Boundary terms in a cluster bound for the Hubbard model on the dimerized zigzag ladder at n = 5/4

Spin-½ electrons move on an infinite one-dimensional lattice with sites A and B in each cell. Each cell's bonds, with the far end's cell offset in brackets, are of three types:
  α (strong): A–B, with t = 1
  β (weak): B–A(1), with t = 0.3
  γ (second neighbours): A–A(1), B–B(1), with t = −0.3
Each site has four bonds.

  H = −Σ_bonds t T_ij + Σ_sites U d_i,

with T_ij = Σ_σ (c†_iσ c_jσ + h.c.), n_i = n_i↑ + n_i↓ and d_i = n_i↑ n_i↓. Here U = 12. There are n = 5/4 electrons per site, or 5/2 per cell, and e is the ground-state energy per site.

Take the cluster A0 B0 A1 B1 A2, with sites numbered 1 to 5 in that order. Sites are named by position, so B1 is site B of cell 1. Which equalities between the means of equivalent operators raise its lower bound on e most, once the weights of H's own terms are optimized?

Bounds are rounded outwards (lower ones down, upper ones up). Gaps and percentages come from the printed numbers.

Averaging a ground state over the lattice's symmetries keeps its energy and gives equivalent terms equal means. All sites are equivalent. So if a cluster operator h has the same total coefficient, for each type of term, as one cell of H − μ Σ n_i, then 2e − 2.5μ = ⟨h⟩, which is at least the lowest level λ of h over all sectors of particle number and Sᶻ. Each bound has its own best μ, and a cluster's means refer to a mixture of the lowest states of h with the right density. The cluster has the bonds α 12 34, β 23 45, γ 13 24 35. Equal weights give
  h = −0.5(T_12 + T_34) − 0.15(T_23 + T_45) + 0.2(T_13 + T_24 + T_35) + 4.8(d_1 + d_2 + d_3 + d_4 + d_5) − μ[0.4(n_1 + n_2 + n_3 + n_4 + n_5)],
and e ≥ 2.4477 at μ ≈ 11.26. The largest sector has 100 states. Some of the means that should agree are (uncertified)
  d_1 0.221, d_2 0.251, d_3 0.364, d_4 0.311, d_5 0.153;
  T_12 0.870, T_34 0.932;
  T_23 0.553, T_45 0.581;
  T_13 −0.433, T_24 −0.352, T_35 −0.573;
  n_1 1.209, n_2 1.238, n_3 1.352, n_4 1.301, n_5 1.150.
The optimized weights, at μ = 11.08, round to
  h = −0.45 T_12 − 0.55 T_34 − 0.15 T_23 − 0.15 T_45 + 0.27 T_13 + 0.31 T_24 + 0.02 T_35 + 4.85 d_1 + 5.44 d_2 + 6.15 d_3 + 6.57 d_4 + 0.99 d_5 − 4.56 n_1 − 4.95 n_2 − 5.59 n_3 − 6.1 n_4 − 0.96 n_5.
With 0, 1, 2, … electrons the lowest levels are about 0.00, −6.50, −12.07, −17.20, −21.58, −22.55, −22.731, −22.731, −22.59, −21.68, −20.32. The proved minimum gives e ≥ [−22.7315 + 11.08 × 2.5]/2 ≥ 2.4842. A separate certificate, not shown, has less rounded coefficients, and its own minimum over all particle numbers gives 2.4843.

Upper bounds come from trial states. Uncorrelated sites, filled at random so as to minimize just the on-site terms, have energy 3. A Hartree–Fock state in a quadrupled cell (local spins up to 0.47, hardly any net spin, densities that differ by up to 0.43 on equivalent sites) gives e ≤ 2.6641. Matrix-product states of bond dimension 16, 40 and 100 give e ≤ 2.5333, 2.5298 and 2.5290. A gap is the distance from a lower bound to 2.5290, relative to the energy 3 − 2.5290 = 0.4710 gained over the uncorrelated sites.

If operators F and G are equivalent in the lattice, a multiple of F − G may be added to h, and the best one forces ⟨F⟩ = ⟨G⟩. We write S_i for the spin at i, X_ij = Σ_σ (c†_iσ c_jσ + h.c.) n_i,−σ, Y_ij = Σ_σ (c†_iσ c_jσ + h.c.)(n_i,−σ − n_j,−σ)², S_ij = ½ c†_i σ c_j + h.c. (σ being the Pauli matrices) and R_kij = c†_k↑ c†_k↓ (c_i↓ c_j↑ + c_j↓ c_i↑) + h.c. For the five types of operator whose means disagree most, among simple ones on up to three orbitals, imposing just the most violated relation gives
  n_2 S_1·S_3 − n_4 S_3·S_5, with mean 0.084: e ≥ 2.4858;
  X_45 − X_54, with mean 0.069: e ≥ 2.4875;
  S_5·S_34 − S_2·S_34, with mean 0.062: e ≥ 2.4858;
  S_5·S_24 − S_2·S_35, with mean 0.060: e ≥ 2.4861;
  d_2 S_1·S_3 − d_4 S_3·S_5, with mean 0.045: e ≥ 2.4863.
Each step below makes such trials and keeps the best, reoptimizing all coefficients. An arrow is a translation, and ~ another symmetry.
step | F | G | their sites | ⟨F⟩, ⟨G⟩ before | both after | lower bound | its rise as a share of the starting gap
1 | X_45 | X_54 | B1 A2 ~ A2 B1 | 0.534, 0.465 | 0.498 | 2.4875 | 7.2%
2 | d_2 S_1·S_3 | d_4 S_3·S_5 | B0 A0 A1 → B1 A1 A2 | −0.054, −0.106 | −0.077 | 2.4901 | 5.8%
3 | X_13 | X_42 | A0 A1 ~ B1 B0 | −0.343, −0.364 | −0.353 | 2.4913 | 2.7%
4 | S_3·S_45 | S_1·S_23 | A1 B1 A2 → A0 B0 A1 | 0.224, 0.205 | 0.211 | 2.4917 | 0.9%
5 | S_2·S_45 | S_5·S_23 | B0 B1 A2 ~ A2 B0 A1 | −0.080, −0.100 | −0.095 | 2.4924 | 1.6%
6 | S_1·S_24 | S_4·S_13 | A0 B0 B1 ~ B1 A0 A1 | −0.015, −0.036 | −0.025 | 2.4928 | 0.9%
7 | S_3·S_14 | S_2·S_14 | A1 A0 B1 ~ B0 A0 B1 | 0.100, 0.076 | 0.089 | 2.4934 | 1.3%
8 | R_523 | R_245 | A2 B0 A1 ~ B0 B1 A2 | 0.032, 0.007 | 0.014 | 2.4937 | 0.7%
9 | Y_13 | Y_35 | A0 A1 → A1 A2 | −0.089, −0.101 | −0.091 | 2.4939 | 0.4%
10 | R_134 | R_412 | A0 A1 B1 ~ B1 A0 B0 | 0.009, −0.001 | 0.002 | 2.4940 | 0.2%
11 | Y_23 | Y_45 | B0 A1 → B1 A2 | 0.204, 0.195 | 0.199 | 2.4941 | 0.2%
12 | S_3·S_25 | S_4·S_25 | A1 B0 A2 ~ B1 B0 A2 | 0.059, 0.045 | 0.053 | 2.4942 | 0.2%
13 | d_3 T_45 | d_4 T_23 | A1 B1 A2 ~ B1 B0 A1 | 0.154, 0.143 | 0.150 | 2.4944 | 0.4%
14 | n_4 S_1·S_2 | n_1 S_3·S_4 | B1 A0 B0 ~ A0 A1 B1 | −0.384, −0.392 | −0.388 | 2.4946 | 0.4%
15 | X_32 | X_23 | A1 B0 ~ B0 A1 | 0.518, 0.511 | 0.513 | 2.4947 | 0.2%

At step 3 the largest mismatch, 0.025 between S_3·S_25 and S_4·S_25, would have gained 0.0003, against 0.0012 for the one kept.

Optimizing the weights of H's terms imposes 12 relations and gives 2.4843. Whole families, with P_ij = c†_i↑ c†_i↓ c_j↓ c_j↑ + h.c., add to that:
family | more relations | lower bound | share of that gap closed
+ X_ij | 12 | 2.4906 | 14%
+ n_i d_j | 12 | 2.4900 | 13%
+ S_k·S_ij | 12 | 2.4895 | 12%
+ R_kij | 12 | 2.4881 | 8.5%
+ n_k S_i·S_j | 12 | 2.4879 | 8.1%
+ d_k S_i·S_j | 12 | 2.4879 | 8.1%
+ d_k T_ij | 12 | 2.4868 | 5.6%
+ n_k T_ij | 12 | 2.4866 | 5.1%
+ S_i·S_j | 4 | 2.4859 | 3.6%
+ n_k n_i n_j | 4 | 2.4859 | 3.6%
+ n_i n_j | 4 | 2.4858 | 3.4%
+ d_i d_j | 4 | 2.4856 | 2.9%
+ Y_ij | 4 | 2.4846 | 0.7%
+ P_ij | 4 | 2.4845 | 0.4%
+ the families on up to two orbitals together | 44 | 2.4943 | 22%
+ the families on up to three orbitals together | 120 | 2.4969 | 28%
The first eight families' largest mismatches at the optimized weights are X_45 0.534 against X_54 0.465; n_3 d_5 0.297 against n_1 d_3 0.277; S_5·S_34 0.226 against S_2·S_34 0.164; R_345 −0.058 against R_123 −0.086; n_2 S_1·S_3 −0.060 against n_4 S_3·S_5 −0.144; d_2 S_1·S_3 −0.057 against d_4 S_3·S_5 −0.102; d_3 T_45 0.172 against d_1 T_23 0.143; n_3 T_45 0.785 against n_1 T_23 0.759.
The last row took 17 s from a warm start, and the 15 chosen relations reach 83% of its gain over their starting point.

The gap 0.0321 of the best bound splits among the terms of H by the difference of their uncertified means:
term | coefficient per site | mean in the bound | in the best trial state | part of the gap
d_i | 12 | 0.25861 | 0.25857 | −0.0005
T_ij on α bonds | −0.5 | 0.7846 | 0.8046 | −0.0100
T_ij on β bonds | −0.15 | 0.6210 | 0.4884 | 0.0199
T_ij on γ bonds | 0.3 | −0.4030 | −0.3277 | 0.0226
These approximate parts add up to 0.0320.

Result: 2.4969 ≤ e ≤ 2.5290, a gap of 6.8%. The lower bound comes from adding the families on up to three orbitals together, by a separate certificate that is not shown. The best mean-field energy found, 2.6641, is too high by 0.1351 to 0.1672.